Checking a proposed bound for eight Pauli strings on four qubits

Each site has a spin ½ with Pauli matrices X, Y, Z, and a string is a product of these. A bound on the lowest eigenvalue E₀ is claimed by adding the numbered lines. Is the proof sound, and is the claim true?
  (a) H = X₄ − 2X₁X₂ − Y₁X₃ + Z₁Y₃ − 2Y₂Y₃ + X₂X₄ − 2Y₂X₄ + Z₃Z₄
    (1) −2X₁X₂ − Y₁X₃ − 2Y₂Y₃ ≥ −2, as when one string is ±1 the rest have mean 0
    (2) Z₁Y₃ ≥ −1
    (3) X₄ ≥ −1
    (4) X₂X₄ − 2Y₂X₄ + Z₃Z₄ ≥ −2, as when one string is ±1 the rest have mean 0
    Claim: E₀ ≥ −6
  (b) H = 4X₄ − 3X₁X₂ − Y₁X₃ − 4Z₁Y₃ + 3Y₂Y₃ + X₂X₄ + 2Y₂X₄ + 4Z₃Z₄
    (1) −3X₁X₂ − 4Z₁Y₃ ≥ −5, as these anticommute
    (2) −Y₁X₃ + 3Y₂Y₃ ≥ −3, as when one string is ±1 the rest have mean 0
    (3) 4X₄ + 4Z₃Z₄ ≥ −4, as when one string is ±1 the rest have mean 0
    (4) X₂X₄ + 2Y₂X₄ ≥ −2, as when one string is ±1 the rest have mean 0
    Claim: E₀ ≥ −14
  (c) H = X₄ + X₁X₂ − Y₁X₃ + Z₁Y₃ − Y₂Y₃ − X₂X₄ − Y₂X₄ − Z₃Z₄
    (1) X₁X₂ − Y₁X₃ − Y₂Y₃ ≥ −1, as when one string is ±1 the rest have mean 0
    (2) Z₁Y₃ ≥ −1
    (3) X₄ ≥ −1
    (4) −X₂X₄ − Y₂X₄ − Z₃Z₄ ≥ −1, as when one string is ±1 the rest have mean 0
    Claim: E₀ ≥ −4

Proved bounds are rounded outwards (lower ones down, upper ones up). Percentages come from the rounded numbers as printed.

(a) Line by line:
(1) (−2X₁X₂ − Y₁X₃ − 2Y₂Y₃)² = 9, so the minimum is −3, not −2. It is reached where no one string is ±1.
(2) (Z₁Y₃)² = 1, so the minimum is −1.
(3) (X₄)² = 1, so the minimum is −1.
(4) (X₂X₄ − 2Y₂X₄ + Z₃Z₄)² = 6, so the minimum is −√6, not −2. It is reached where no one string is ±1.
The left sides add up to H. With lines (1) and (4) corrected, the argument proves only E₀ ≥ −3 − 1 − 1 − √6 = −5 − √6 ≥ −7.4495, against the claimed −6.

For an upper bound, start from the state with Z₁ = 1, Y₂ = Y₃ = X₄ = −1. With c = cos θ and s = sin θ, U = exp(iθG/2) has U†PU = cP + i·sPG if P anticommutes with G. Apply U in turn for
  G = Y₁X₂Y₃, c₁ = 12/13, s₁ = 5/13
  G = Y₁Y₂Z₃, c₂ = 12/13, s₂ = 5/13
  G = Z₂, c₃ = 40/41, s₃ = −9/41
  G = Z₃Y₄, c₄ = 40/41, s₄ = 9/41
Only products of the fixed strings have nonzero means in the starting state, so ⟨X₄⟩ = −c₄ = −40/41, ⟨X₁X₂⟩ = s₁c₃ = 200/533, ⟨Y₁X₃⟩ = c₁s₂c₄ = 2400/6929, ⟨Z₁Y₃⟩ = −c₁c₄ = −480/533, ⟨Y₂Y₃⟩ = c₁c₂c₃c₄ = 230400/284089, ⟨X₂X₄⟩ = c₁s₃c₄ = −4320/21853, ⟨Y₂X₄⟩ = c₁c₃c₄ = 19200/21853, ⟨Z₃Z₄⟩ = −s₄ = −9/41. This gives ⟨H⟩ = −40/41 − 2·(200/533) − 2400/6929 − 480/533 − 2·(230400/284089) − 4320/21853 − 2·(19200/21853) − 9/41 ≤ −6.7694. That is below the claimed bound, so the claim is false.

Hence −7.4495 ≤ E₀ ≤ −6.7694, a gap of 10% of the trial energy's depth below the spectrum's mean (at 0). Numerically (uncertified) E₀ ≈ −6.9247, so the lower bound has 77% of the slack.

(b) Line by line:
(1) (−3X₁X₂ − 4Z₁Y₃)² = 25, so the minimum is −5.
(2) (−Y₁X₃ + 3Y₂Y₃)² = 10, so the minimum is −√10, not −3. It is reached where no one string is ±1.
(3) (4X₄ + 4Z₃Z₄)² = 32, so the minimum is −4√2, not −4. It is reached where no one string is ±1.
(4) (X₂X₄ + 2Y₂X₄)² = 5, so the minimum is −√5, not −2. It is reached where no one string is ±1.
The left sides add up to H. With lines (2), (3) and (4) corrected, the argument proves only E₀ ≥ −5 − √10 − 4√2 − √5 = −5 − 4√2 − √5 − √10 ≥ −16.0552, against the claimed −14.

For an upper bound, start from the state with Z₁ = Y₃ = X₄ = −1, Y₂ = 1. Apply U in turn for
  G = Z₃Y₄, c₁ = 24/25, s₁ = 7/25
  G = X₁Z₂X₄, c₂ = 24/25, s₂ = −7/25
  G = Y₁Y₂Z₃, c₃ = 24/25, s₃ = −7/25
Then ⟨X₄⟩ = −c₁ = −24/25, ⟨X₁X₂⟩ = −c₁s₂ = 168/625, ⟨Y₁X₃⟩ = −c₁c₂s₃ = 4032/15625, ⟨Z₁Y₃⟩ = c₁c₂ = 576/625, ⟨Y₂Y₃⟩ = −c₁c₂c₃ = −13824/15625, ⟨X₂X₄⟩ = 0, ⟨Y₂X₄⟩ = −c₁c₂ = −576/625, ⟨Z₃Z₄⟩ = −s₁c₂ = −168/625. This gives ⟨H⟩ = 4·(−24/25) − 3·(168/625) − 4032/15625 − 4·(576/625) + 3·(−13824/15625) + 2·(−576/625) + 4·(−168/625) ≤ −14.1634. That is below the claimed bound, so the claim is false.

Hence −16.0552 ≤ E₀ ≤ −14.1634, a gap of 13% of the trial energy's depth below the spectrum's mean (at 0). Numerically E₀ ≈ −14.4622, so the lower bound has 84% of the slack.

(c) Line by line:
(1) (X₁X₂ − Y₁X₃ − Y₂Y₃)² = 3, so the minimum is −√3, not −1. It is reached where no one string is ±1.
(2) (Z₁Y₃)² = 1, so the minimum is −1.
(3) (X₄)² = 1, so the minimum is −1.
(4) (−X₂X₄ − Y₂X₄ − Z₃Z₄)² = 3, so the minimum is −√3, not −1. It is reached where no one string is ±1.
The left sides add up to H. With lines (1) and (4) corrected, the argument proves only E₀ ≥ −√3 − 1 − 1 − √3 = −2 − 2√3 ≥ −5.4642, against the claimed −4.

For an upper bound, start from the state with Y₂ = Z₁Y₃ = X₄ = −1, Y₁X₃ = 1. Apply U in turn for
  G = Z₂, c₁ = 21/29, s₁ = 20/29
  G = Y₁Y₂Z₃, c₂ = 15/17, s₂ = −8/17
  G = Y₁X₂Y₃, c₃ = 24/25, s₃ = −7/25
  G = Z₃Y₄, c₄ = 40/41, s₄ = −9/41
Then ⟨X₄⟩ = −c₄ = −40/41, ⟨X₁X₂⟩ = s₃ = −7/25, ⟨Y₁X₃⟩ = c₂c₃c₄ = 576/697, ⟨Z₁Y₃⟩ = −c₃c₄ = −192/205, ⟨Y₂Y₃⟩ = −s₂c₃c₄ = 1536/3485, ⟨X₂X₄⟩ = s₁c₂c₄ = 12000/20213, ⟨Y₂X₄⟩ = c₁c₃c₄ = 4032/5945, ⟨Z₃Z₄⟩ = −s₄ = 9/41. This gives ⟨H⟩ = −40/41 − 7/25 − 576/697 − 192/205 − 1536/3485 − 12000/20213 − 4032/5945 − 9/41 ≤ −4.9507. That is below the claimed bound, so the claim is false.

Hence −5.4642 ≤ E₀ ≤ −4.9507, a gap of 10% of the trial energy's depth below the spectrum's mean (at 0). Numerically E₀ ≈ −5.0275, so the lower bound has 85% of the slack.